Raising a lower bound with cutting planes, one fixed square at a time: one empty orbital and two lone pairs of the molecule C=CN=O with its N–O bond stretched to 2.85 Å

The molecule C₂H₃NO (SMILES C=CN=O, with its heavy atoms numbered from the left), with its N–O bond stretched from 1.22 to 2.85 Å. We keep 4 electrons in 3 localized RHF/6-31G* orbitals, and freeze the other 26. Filled in the mean field: 1 = p(N), 2 = p(O). Empty: 3 = p′(O).

Let a_p and b_p remove an up and a down electron from orbital p, and E_pq = a_p†a_q + b_p†b_q. Then H = Σ h_pq E_pq + ½ Σ (pq|rs) (E_pq E_rs − δ_qr E_ps) is defined by these rounded integrals, with h_pq = h_qp and (pq|rs) = (qp|rs) = (rs|pq). Any others are set to zero. That can drop small repulsion integrals, apart from their mean field, which we add to h. With that and the rounding, this H is only a model of the active space. Energies are in millihartree.
h11 = −1429, h22 = −1720, h33 = −1729, h12 = −2, h13 = −39
(11|11) = 645, (11|22) = 191, (11|33) = 208, (22|22) = 801, (22|33) = 716, (33|33) = 790
(13|13) = 12, (23|23) = 40
(11|13) = −52, (22|13) = 47, (33|13) = 52
(12|23) = 3

E₀ is the lowest energy of this finite-basis H for 4 electrons with total spin 0. ⟨H⟩ is linear in the moments γ_pq = ⟨E_pq⟩ and Γ(pq|rs) = ⟨E_pq E_rs⟩ − δ_qr γ_ps, the spin-free one- and two-electron reduced density matrices (RDMs). As H is real, we can take the state to be real, with γ_pq = γ_qp and Γ(pq|rs) = Γ(rs|pq) = Γ(qp|sr). Minimizing ⟨H⟩ over all values of the moments that meet a chosen set of necessary conditions is a semidefinite program, and gives a lower bound (the variational 2-RDM method, or bootstrap).

Our operators are the excitations E_pq, the triplet excitations M_pq = √6 b_p†a_q, the singlet pairs S_pq = b_q a_p + b_p a_q, the triplet pairs T_pq = √6 a_q a_p, the hole pairs S† and T†, and c_p = √2 a_p and c†. The square roots only clear fractions. Averaging a state over all directions of its spin leaves γ and Γ unchanged, so we always do so, for trial states too. Then γ and Γ determine the averages of our operators' products. Normal ordering gives
⟨E_pq†E_rs⟩ = δ_pr γ_qs + Γ(qp|rs)
⟨M_pq†M_rs⟩ = 3δ_pr γ_qs − Γ(qp|rs) − 2Γ(qs|rp)
⟨S_pq†S_rs⟩ = Γ(pr|qs) + Γ(ps|qr)
⟨T_pq†T_rs⟩ = Γ(pr|qs) − Γ(ps|qr)
For holes, add 2δ_pq w_rs + 2δ_rs w_pq − δ_ps w_rq − δ_rq w_ps to each Γ(pq|rs), where w = δ − γ.

The N-representability conditions that we impose are:
- Sum rules, two for the number of electrons and one for the total spin: R = Σ γ_pp − 4, R_pq = Σ_r Γ(pq|rr) − 3γ_pq and V_pq = Σ_r Γ(pr|rq) are zero.
- Box bounds: 0 ≤ γ_pp ≤ 2, 0 ≤ Γ(pp|qq) ≤ 4, and any other γ is within ±1 and Γ within ±2.
- ⟨A†A⟩ ≥ 0 for each single operator A above.
- The square O†O has ⟨O†O⟩ ≥ 0 for every real combination O of the operators in a chosen basis, so that their moment matrix ⟨A†B⟩ is positive semidefinite. It has a block for each type of operator, and the constant 1 counts as type E. Complete blocks give the P (S, T), Q (S†, T†) and G (E, M) conditions. With only two holes, Q alone would already be exact.

This H is small enough to diagonalize, so we do that first. To make a trial state, we take the main kets of the exact lowest state, and optimize and round their amplitudes. This trial state, which we don't normalize, gives an upper bound. In its kets, pq creates the singlet pair a_p†b_q† + a_q†b_p†, and pp creates a_p†b_p†.
ψ = 10|11 22⟩ − 8|11 33⟩
Its energy is U ≈ −4121.171, and its correlation energy, counted from its first ket, is 33. The orbitals hold 2.00, 1.22 and 0.78 electrons. By the gap we mean U minus the lower bound, and by a gain or loss a rise or fall of the lower bound. We also solve with complete blocks beforehand, and use that bound and E₀ to judge our progress and decide when to stop.

We start with an empty basis. The bound is then −4792.

Instead of enlarging the basis, we now add cutting planes: single conditions ⟨O†O⟩ ≥ 0, in which O has up to 4 terms with fixed coefficients. The problem is then a linear program. The most violated cut on a few operators is the lowest eigenvector of their moment matrix at the minimizer. We also try 1 − θ times that matrix plus θ times the trial state's, which favours an O that nearly annihilates ψ. The eigenvectors are scaled and rounded to integers.

If the square averages to −v at the minimizer and to s in ψ, then moving the minimizer a fraction v/(v + s) of the way to ψ satisfies the cut. So its gain has the ceiling gap × v/(v + s). At each step we search all the operators, in the basis or not, for small sets that give a violated cut, and shortlist up to ten by cheap estimates that use ψ. We make their cuts for θ = 0, 0.5, 0.8 and 0.95, and discard any that the minimizer satisfies. We try the rest by solving again, and keep the best. Those that we show or work through are picked afterwards: the winner, and a random sample that favours cuts from the same set. Choices are made before rounding, and ties or very near ties are broken arbitrarily. Gains, losses and computed bounds follow from the rounded gaps, so a very small gain or loss shows as zero. Moments, matrix entries, weights and other diagnostics are each rounded from unrounded values, so they can disagree in the last digits, or show as zero when small. Numbers are computed in floating point unless they are called proved. Proved bounds are rounded outwards, and the windows between them come from the printed numbers, as do percentages. By the minimizer we mean the optimal moments, taken near their analytic centre if they aren't unique.

The dual solution is a certificate: it writes ⟨H⟩ as the bound plus nonnegative terms, such as weighted squares. A term's slack is its value in ψ, so the slacks add up to the gap and show where the bound, or ψ, falls short. In a tight certificate, an operator's square can therefore have a large weight only if the operator nearly annihilates ψ. A certificate's split into squares isn't unique, so squares that we quote in different places can come from different splits.

Step 1. The gap is 671. We try 10 cuts, and show 5.
The minimizer has Γ(11|13) = 2 (0.00 in ψ; coefficient −104 in ⟨H⟩, counting every term with this moment) and γ13 = −0.67 (0.00 in ψ; coefficient −78 in ⟨H⟩). For A = M11 and B = M13,
⟨A†A⟩ = 3γ11 − 3Γ(11|11) = 0
⟨A†B⟩ = 3γ13 − 3Γ(11|13) = −8, ⟨B†B⟩ = 3γ33 − 2Γ(11|33) − Γ(13|31) = 0
In ψ, these entries are 0; 0, 0.
θ | O | ⟨O†O⟩ | in ψ | ceiling | gain
0 | A + B | −16 | 0 | 671 | 544
0.95 | 10 E13 + 2 E33 − E11 + E31 | −160 | 5.2 | 650 | 174
0 | 2 M11 + 2 M13 − M33 | −85 | 0 | 671 | 404
0.8 | 3 M11 + M31 | −33 | 3.7 | 603 | 304
0 | S11† − S13† | −11 | 0 | 671 | 544
We keep the square of M11 + M13. Since M13 puts an electron into the nearly full p(N), it nearly annihilates ψ, and its square averages to about 0 there.

Step 2. The gap is 126.8. We try 15 cuts, and show 5.
Terms with most slack, taking at most one from each block: 40(2 + Γ(23|23)) has 41; 12(2 + Γ(13|13)) has 24.
The minimizer has Γ(23|23) = −2 (−0.98 in ψ; coefficient 40 in ⟨H⟩) and Γ(22|33) = 1 (0.00 in ψ). For A = M23 and B = M32,
⟨A†A⟩ = 3γ33 − 2Γ(22|33) − Γ(23|32) = 0
⟨A†B⟩ = −3Γ(23|23) = 6, ⟨B†B⟩ = 3γ22 − 2Γ(22|33) − Γ(23|32) = 0
In ψ, these entries are 2.34; 2.93, 3.66.
θ | O | ⟨O†O⟩ | in ψ | ceiling | gain
0 | A − B | −12 | 0.1 | 126 | 72.0
0.95 | 4A − 3B | −144 | 0.1 | 127 | 73.6
0 | M21 + M23 − M32 | −33 | 2.5 | 118 | 25.0
0.8 | S13† + S22† + S33† | −24 | 0.1 | 126 | 26.0
0.5 | S22† + S33† | −8.0 | 0.10 | 125 | 72.0
We keep the square of 4 M23 − 3 M32. To see why M23 and M32 go together, note that M23|11 33⟩ = −M32|11 22⟩. These kets have amplitudes −8 and 10 in ψ, so they cancel in M23 − 0.8 M32. Its square averages to 0 in ψ, against 2.3 for M23 alone.

Step 3. The gap is 53.2. We try 18 cuts, and show 6.
Terms with most slack: 12(2 + Γ(13|13)) has 24; 6.0(2 + Γ(12|32)) has 12.
The minimizer has Γ(13|13) = −2 (0.00 in ψ; coefficient 12 in ⟨H⟩) and Γ(13|31) = −2 (−0.78 in ψ; coefficient 12 in ⟨H⟩). For A = E13 and B = E31,
⟨A†A⟩ = γ33 + Γ(13|31) = 0
⟨A†B⟩ = Γ(13|13) = −2, ⟨B†B⟩ = γ11 + Γ(13|31) = 0
In ψ, these entries are 0; 0, 1.22.
θ | O | ⟨O†O⟩ | in ψ | ceiling | gain
0 | A + B | −4.0 | 1.2 | 41 | 20.4
0.8 | 2A + B | −8.0 | 1.2 | 46 | 24.0
0.95 | 9A + B | −36 | 1.2 | 51 | 24.0
0.95 | 9 M13 − M31 | −108 | 3.7 | 51 | 24.0
0.5 | S11† + S13† + S33† | −16 | 2.4 | 46 | 16.0
0.5 | S11† + S33† | −8.0 | 2.4 | 41 | 20.4
We keep the square of 2 E13 + E31. Since E13 puts an electron into the nearly full p(N), it nearly annihilates ψ, and its square averages to about 0 there.

Step 4. The gap is 29.16. We try 15 cuts, and show 6.
Terms with most slack: 6.0(2 + Γ(12|32)) has 12; 4.0(1 − γ12) has 4.0; the square of E13 + 0.5 E31 with weight 12 has 3.7.
The minimizer has Γ(12|32) = −2 (0.00 in ψ; coefficient 6 in ⟨H⟩) and Γ(13|33) = −2 (0.00 in ψ; coefficient 104 in ⟨H⟩). For A = S13, B = S22 and C = S33,
⟨A†A⟩ = Γ(11|33) + Γ(13|31) = 2
⟨A†B⟩ = 2Γ(12|32) = −4, ⟨B†B⟩ = 2Γ(22|22) = 0
⟨A†C⟩ = 2Γ(13|33) = −4, ⟨B†C⟩ = 2Γ(23|23) = −2.67, ⟨C†C⟩ = 2Γ(33|33) = 4
In ψ, these entries are 0.78; 0, 2.44; 0, −1.951, 1.56.
θ | O | ⟨O†O⟩ | in ψ | ceiling | gain
0 | A + B + C | −15 | 0.9 | 27.5 | 15.33
0.95 | 5C + 4B + 2A | −143 | 3.1 | 28.5 | 14.26
0.5 | 2 E12 + E23 | −6.0 | 0.78 | 25.8 | 9.00
0.95 | 7 M12 − M23 | −78 | 2.3 | 28.3 | 11.14
0.5 | M13 − M33 | −12 | 0 | 29.2 | 8.00
0.95 | 3 S13† + 2 S22† + 2 S33† | −101 | 0.4 | 29.0 | 15.33
We keep the square of S13 + S22 + S33. Note that S33|11 33⟩ = S22|11 22⟩. These kets have amplitudes −8 and 10 in ψ, so they cancel in S33 + 0.8 S22. Its square averages to 0 in ψ, against 1.6 for S33 alone.

Step 5. The gap is 13.83. We try 17 cuts, and show 7.
Terms with most slack: 4.0(1 − γ12) has 4.0; 2.0(2 + Γ(12|32)) has 4.0; the square of E13 + 0.5 E31 with weight 12 has 3.7.
The minimizer has Γ(12|23) = −1.87 (0.00 in ψ; coefficient 6 in ⟨H⟩) and γ22 = 0 (1.22 in ψ). For A = E12, B = E32 and C = E23,
⟨A†A⟩ = γ22 + Γ(12|21) = 0
⟨A†B⟩ = Γ(12|23) = −1.87, ⟨B†B⟩ = γ22 + Γ(23|32) = 0
⟨A†C⟩ = Γ(12|32) = −2, ⟨B†C⟩ = Γ(23|23) = −1.33, ⟨C†C⟩ = γ33 + Γ(23|32) = 2
In ψ, these entries are 0; 0, 1.22; 0, −0.976, 0.78.
θ | O | ⟨O†O⟩ | in ψ | ceiling | gain
0 | 2A + 2B + C | −26 | 1.8 | 12.9 | 3.17
0.5 | A + C + B | −8.4 | 0.05 | 13.7 | 3.27
0.95 | 3A + 2C + 2B | −49 | 0.2 | 13.8 | 3.18
0.95 | 7 E12 + E23 | −26 | 0.8 | 13.4 | 3.72
0 | M13 − M22 | −11 | 0 | 13.8 | 3.67
0.95 | 7 S13† + S22† | −52 | 1.6 | 13.4 | 3.72
0 | 2 c1† + c2† | −2.0 | 0.78 | 9.9 | 2.00
We keep the square of 7 E12 + E23.

Step 6. The gap is 10.11. We try 20 cuts, and show 6.
Terms with most slack: 4.0(1 − γ12) has 4.0; the square of E13 + 0.5 E31 with weight 12 has 3.7.
The minimizer has Γ(12|33) = 1.55 (0.00 in ψ; coefficient 0 in ⟨H⟩) and Γ(13|32) = −1.45 (0.00 in ψ; coefficient 0 in ⟨H⟩). For A = T23 and B = T13,
⟨A†A⟩ = Γ(22|33) − Γ(23|32) = 0
⟨A†B⟩ = Γ(12|33) − Γ(13|32) = 3, ⟨B†B⟩ = Γ(11|33) − Γ(13|31) = 6
In ψ, these entries are 0; 0, 2.34.
θ | O | ⟨O†O⟩ | in ψ | ceiling | gain
0 | 2A − B | −6.0 | 2.3 | 7.3 | 2.00
0.5 | 3A − B | −12 | 2.3 | 8.5 | 2.66
0.8 | 4A − B | −18 | 2.3 | 9.0 | 3.00
0.95 | 12A − B | −66 | 2.3 | 9.8 | 3.66
0 | M12 + M22 | −4.3 | 0 | 10.1 | 0.00
0.8 | M23 − M32 | −2.0 | 0.15 | 9.4 | 1.30
We keep the square of 12 T23 − T13.

Step 7. The gap is 6.45. We try 19 cuts, and show 8.
The minimizer has γ22 = 0 (1.22 in ψ). For A = M32 and B = M23,
⟨A†A⟩ = 3γ22 − 2Γ(22|33) − Γ(23|32) = 0
⟨A†B⟩ = −3Γ(23|23) = 4, ⟨B†B⟩ = 3γ33 − 2Γ(22|33) − Γ(23|32) = 6
In ψ, these entries are 3.66; 2.927, 2.34.
θ | O | ⟨O†O⟩ | in ψ | ceiling | gain
0 | 2A − B | −10 | 5.3 | 4.2 | 1.05
0.5 | 3A − 2B | −24 | 7.2 | 5.0 | 1.23
0.8 | B − A | −2.0 | 0.15 | 6.0 | 1.50
0.95 | 6B − 5A | −24 | 0.1 | 6.4 | 1.61
0.5 | 3 E32 + 2 E23 | −8.0 | 2.4 | 5.0 | 0.75
0 | 12 M12 − M23 | −4.3 | 2.3 | 4.2 | 0.12
0 | 2 S22 + S33 | −6.7 | 3.5 | 4.2 | 1.05
0.95 | 6 S22† + 5 S33† | −16 | 0.1 | 6.4 | 1.61
We keep the square of 6 M23 − 5 M32.

Step 8. The gap is 4.84. We try 17 cuts, and show 8.
The minimizer has Γ(13|13) = −0.31 (0.00 in ψ; coefficient 12 in ⟨H⟩). For A = S11† and B = S33†,
⟨A†A⟩ = 4 − 4γ11 + 2Γ(11|11) = 0
⟨A†B⟩ = 2Γ(13|13) = −0.615, ⟨B†B⟩ = 4 − 4γ33 + 2Γ(33|33) = 2.46
In ψ, these entries are 0; 0, 2.44.
θ | O | ⟨O†O⟩ | in ψ | ceiling | gain
0 | 4A + B | −2.5 | 2.4 | 2.47 | 1.85
0.5 | 6A + B | −4.9 | 2.4 | 3.2 | 2.46
0.8 | 15A + B | −16 | 2.4 | 4.2 | 3.19
0.95 | 40A + B | −47 | 2.4 | 4.6 | 3.19
0.8 | 15 E13 + E31 | −8.0 | 1.2 | 4.2 | 0.55
0.5 | 6 M13 − M31 | −7.4 | 3.7 | 3.2 | 1.32
0 | M13 − M33 | −1.0 | 0 | 4.8 | 0.31
0 | 4 S33 + 3 S22 + 2 S13 | −3.5 | 3.2 | 2.53 | 0.44
We keep the square of 15 S11† + S33†.

Step 9. The gap is 1.648. We try 13 cuts, and show 4.
Terms with most slack: the square of S13 + S22 + S33 with weight 1.0 has 0.88; the square of S11† + 0.07 S33† with weight 45 has 0.49.
The minimizer has Γ(11|33) = 4 (1.56 in ψ) and γ22 = 0 (1.22 in ψ). For A = M13 and B = M22,
⟨A†A⟩ = 3γ33 − 2Γ(11|33) − Γ(13|31) = 0
⟨A†B⟩ = −2Γ(12|23) − Γ(13|22) = −0.47, ⟨B†B⟩ = 3γ22 − 3Γ(22|22) = 0
In ψ, these entries are 0; 0, 0.
θ | O | ⟨O†O⟩ | in ψ | ceiling | gain
0 | A + B | −0.94 | 0 | 1.65 | 0.390
0 | 12 E12 + E23 | −1.4 | 0.78 | 1.06 | 0.057
0 | 12 M12 − M23 | −4.3 | 2.3 | 1.07 | 0.057
0.95 | 7 M23 − 6 M32 | −8.4 | 0.59 | 1.54 | 0.011
We keep the square of M13 + M22.

Step 10. The gap is 1.258. We try 12 cuts, and show 6.
The minimizer has γ22 = 0.29 (1.22 in ψ) and Γ(12|21) = −0.29 (−1.22 in ψ; coefficient 0 in ⟨H⟩). For A = M12 and B = M23,
⟨A†A⟩ = 3γ22 − 2Γ(11|22) − Γ(12|21) = 0
⟨A†B⟩ = −3Γ(12|32) = 0.429, ⟨B†B⟩ = 3γ33 − 2Γ(22|33) − Γ(23|32) = 4.29
In ψ, these entries are 0; 0, 2.34.
θ | O | ⟨O†O⟩ | in ψ | ceiling | gain
0 | 9A − B | −3.4 | 2.3 | 0.75 | 0.312
0.5 | 12A − B | −6.0 | 2.3 | 0.91 | 0.347
0.8 | 24A − B | −16 | 2.3 | 1.10 | 0.398
0.5 | 2 M13 − M33 | −0.86 | 0 | 1.26 | 0.105
0.5 | 3 M32 − 2 M23 | −14 | 7.2 | 0.83 | 0.014
0 | 2 S12† − S23† | −0.57 | 0 | 1.26 | 0.048
We keep the square of 24 M12 − M23.

Step 11. The gap is 0.860. We try 11 cuts, and show 3.
The minimizer has Γ(12|23) = 0.25 (0.00 in ψ; coefficient 6 in ⟨H⟩) and Γ(11|33) = 1.74 (1.56 in ψ). For A = M13 and B = M22,
⟨A†A⟩ = 3γ33 − 2Γ(11|33) − Γ(13|31) = 0
⟨A†B⟩ = −2Γ(12|23) − Γ(13|22) = −0.67, ⟨B†B⟩ = 3γ22 − 3Γ(22|22) = 1.34
In ψ, these entries are 0; 0, 0.
θ | O | ⟨O†O⟩ | in ψ | ceiling | gain
0 | 2A + B | −1.3 | 0 | 0.86 | 0.109
0 | 5 E13 + E33 | −0.94 | 1.6 | 0.32 | 0.041
0 | 25 S11† + S33† | −0.91 | 2.4 | 0.236 | 0.108
We keep the square of 2 M13 + M22.

Steps 12 to 16, showing only what we keep:
step | gap | θ | O | ⟨O†O⟩ | in ψ | ceiling | gain
12 | 0.751 | 0.5 | 40 S11† + S33† | −4.1 | 2.4 | 0.47 | 0.308
13 | 0.443 | 0.5 | 36 T23 − T13 | −4.6 | 2.3 | 0.30 | 0.054
14 | 0.389 | 0 | 39 S13† + S22† | −1.0 | 1.6 | 0.150 | 0.037
15 | 0.352 | 0 | S11† − S13† | −0.0071 | 0 | 0.35 | 0.031
16 | 0.321 | 0 | 5 M23 − 4 M32 | −0.15 | 0 | 0.32 | 0.006

With 16 cuts, the bound is −4121.486 and the gap is 0.315. We stop here to keep the program small. These are the cuts' weights in the final certificate, and what each is now worth:
step | gain when added | weight now | loss if removed now
1 | 544 | 8.5 | 0.000
2 | 73.6 | 0 | 0.000
3 | 24.0 | 0 | 0.000
4 | 15.33 | 0 | 0.000
5 | 3.72 | 0 | 0.000
6 | 3.66 | 0 | 0.000
7 | 1.61 | 0.20 | 1.779
8 | 3.19 | 0 | 0.000
9 | 0.390 | 0.047 | 0.000
10 | 0.398 | 0 | 0.000
11 | 0.109 | 0.31 | 0.260
12 | 0.308 | 0.075 | 0.300
13 | 0.054 | 0.019 | 0.089
14 | 0.037 | 0.038 | 0.039
15 | 0.031 | 39 | 0.032
16 | 0.006 | 0.037 | 0.006
Putting the cuts' terms into the basis instead (19 more operators), so that the solver can choose the coefficients, leaves a gap of 0.112.

Completing every block, which gives all of P, Q and G, would leave a gap of 0.102. Adding the T1 and T2 conditions as well, ⟨O†O + OO†⟩ ≥ 0 for every cubic O, would leave 0.102.

For a proof in whole numbers, we take the conditions that we chose, and leave out operators or split blocks wherever that loses little. We then search for whole numbers near their sum-of-squares certificate for 4000⟨H⟩, by lattice reduction and simulated annealing, having found nothing good enough for 10⟨H⟩, 20⟨H⟩, 40⟨H⟩, 100⟨H⟩, 400⟨H⟩ or 1000⟨H⟩.

Single squares, with |O|² = O†O: 790|6 M23 − 5 M32|² + 1333|2 M13 + M22|² + 148|5 M23 − 4 M32|² + 363089|S12†|² + 740935|S11†|² + 207999|S11† − S13†|² + 300|40 S11† + S33†|² + 154|39 S13† + S22†|² + 74|36 T23 − T13|²
Sum rules: −2273425 R − 1036829 R11 + 5328 R12 + 381332 R13 + 1437741 R22 + 1437186 R33 − 531039 V11 − 5328 V12 + 34664 V13 + 167950 V22 + 142212 V33
Subtract the averages of all these from 4000⟨H⟩. For example, these coefficients of 4000⟨H⟩ split as follows:
γ12: −16000 = −15984 (sum rules) − 16 (remainder)
γ13: −312000 = 831996 (single squares) − 1143996 (sum rules)
Γ(11|13): −416000 = −831996 (single squares) + 415996 (sum rules)
Γ(12|23): 24000 = −10664 (single squares) + 34664 (sum rules)
Γ(12|32): 24000 = 24024 (single squares) − 24 (remainder)
Γ(13|13): 48000 = 48000 (single squares)
Γ(13|22): 376000 = −5332 (single squares) + 381332 (sum rules)
Γ(13|31): 48000 = 436827 (single squares) − 388827 (sum rules)
Γ(13|33): 416000 = 415996 (sum rules) + 4 (remainder)
Γ(23|23): 160000 = 159960 (single squares) + 40 (remainder)
The remainder is −16421896 − 32004γ11 − 16γ12 − Γ(11|22) − 24Γ(12|32) + 4Γ(13|33) + 1685Γ(22|33) + 40Γ(23|23) + 2Γ(33|33), which by the box bounds is at least −16486060.
So E₀ ≥ −16486060/4000. The computed bound was −4121.486, so this shorter proof gives up 0.029.

With the trial state, we have proved −4121.515 ≤ E₀ ≤ −4121.170, a window of 0.345, or 1.0% of ψ's correlation energy. Our earlier diagonalization gave E₀ ≈ −4121.273, so the lower bound is off by 0.242 and the upper by 0.103.